Rabi model with a Kerr term: lowest level of a sector

A doublet (σz = ±1, σ₊ = σ₋† = |↑⟩⟨↓|) couples to an untruncated oscillator a. In units of a's quantum,
H = a†a + 0.1σz + 0.1a†²a² + 0.4(a + a†)(σ₊ + σ₋).
Enclose the lowest energy E among the states that H connects to |0,↓⟩ (no quanta).

Bounds are rounded outwards (lower ones down, upper ones up). Gaps, misses and percentage errors come from the printed numbers.

aσ₊ annihilates |0,↓⟩, and a†σ₊ and a†σ₋ alternately generate |0,↓⟩, |1,↑⟩, |2,↓⟩, |3,↑⟩, |4,↓⟩, …. In this chain d(n) = ⟨n|H|n⟩ and β(n) = ⟨n−1|H|n⟩², counting sites from 0.
|2j,↓⟩: d(2j) = 2j − 0.1 + 0.1(2j)(2j−1) = 0.4j² + 1.8j − 0.1, β(2j) = 0.16(2j).
|2j+1,↑⟩: d(2j+1) = (2j+1) + 0.1 + 0.1(2j+1)(2j) = 0.4j² + 2.2j + 1.1, β(2j+1) = 0.16(2j+1).
Thus d = −0.1, 1.1, 2.1, 3.7, 5.1, 7.1, 8.9, 11.3, … and β = 0, 0.16, 0.32, 0.48, 0.64, 0.8, 0.96, 1.12, ….

For any weight q > 0, a link can lower the energy by at most qψ(n)² + (β/q)ψ(n−1)², by a completed square. So H ≥ diag R, with R(n) = d(n) − q(n) − β(n+1)/q(n+1) and q(0) = 0. The weights q(2j) = 2j and q(2j+1) = 2j+1 give
R(2j) = 0.4j² + 1.8j − 0.1 − 2j − 0.16 = 0.4j² − 0.2j − 0.26,
R(2j+1) = 0.4j² + 2.2j + 1.1 − (2j+1) − 0.16 = 0.4j² + 0.2j − 0.06.
So R = −0.26, −0.06, −0.06, 0.54, 0.94, … and E ≥ R(0) = −0.26.

Now keep sites 0 to 3 exact. Beyond site 3, R(n) ≥ R(4) = 0.94 ≥ x = −0.2346, so there the pivots of H − x, eliminated inwards by p(n) = d(n) − x − β(n+1)/p(n+1), are at least q(n). From q(4) = 4, rounding down:
p(3): 3.9346 − 0.64/4 → 3.7746
p(2): 2.3346 − 0.48/3.7746 → 2.2074
p(1): 1.3346 − 0.32/2.2074 → 1.1896
p(0): 0.1346 − 0.16/1.1896 → 0.0001
All are positive, so E ≥ −0.2346. The state ψ = (100, −34, 9, −2) has Σψ² = 11241 and Σdψ² = −1000 + 1271.6 + 170.1 + 14.8 = 456.5, and the links subtract 2(3400√0.16 + 306√0.32 + 18√0.48) ≥ 3091.1, so ⟨H⟩ ≤ (456.5 − 3091.1)/11241 ≤ −0.2343.

The coupling lowers the level by S = d(0) − E ≈ 0.134. Each row is a separate certificate, whose pivots keep more digits than the worked ones.
last site kept | lower (pivots) | upper (chain cut there) | gap/S | time
1 | −0.237 | −0.221 | 0.12 | 4 ms
2 | −0.2348 | −0.2337 | 0.0082 | 4 ms
3 | −0.234507 | −0.234472 | 2.6e-4 | 4 ms
4 | −0.23449829 | −0.23449747 | 6.1e-6 | 3 ms
5 | −0.234498034 | −0.234498021 | 9.7e-8 | 3 ms

The bound −0.26 misses by 19% of S, of which 85% is ⟨R⟩ − R(0) and 15% the dropped squares. Uncertified, ⟨a†a⟩ ≈ 0.115 and ⟨σz⟩ ≈ −0.798.

Second-order perturbation theory about site 0 gives −0.1 − 0.16/1.2 ≈ −0.23333, which is too high by 0.87% of S. Fourth order adds (0.16/1.2²)(0.16/1.2 − 0.32/2.2) ≈ −0.00135, and the sum, −0.23468, is too low by 0.14% of S. Without the odd links (rotating-wave approximation) the lowest level is the unpaired |0,↓⟩, at −0.1, which is too high by 100% of S.

With the couplings scaled by λ, new round weights, and the miss and S taken from each row's upper bound:
λ | bound from the least R | E | its miss/S
0.25 | −0.11000 | [−0.10834, −0.10833] | 20%
0.5 | −0.14000 | [−0.13342, −0.13341] | 20%
1.5 | −0.4600 | [−0.4049, −0.4048] | 18%
2 | −0.7400 | [−0.6447, −0.6446] | 18%
3 | −1.452 | [−1.319, −1.318] | 11%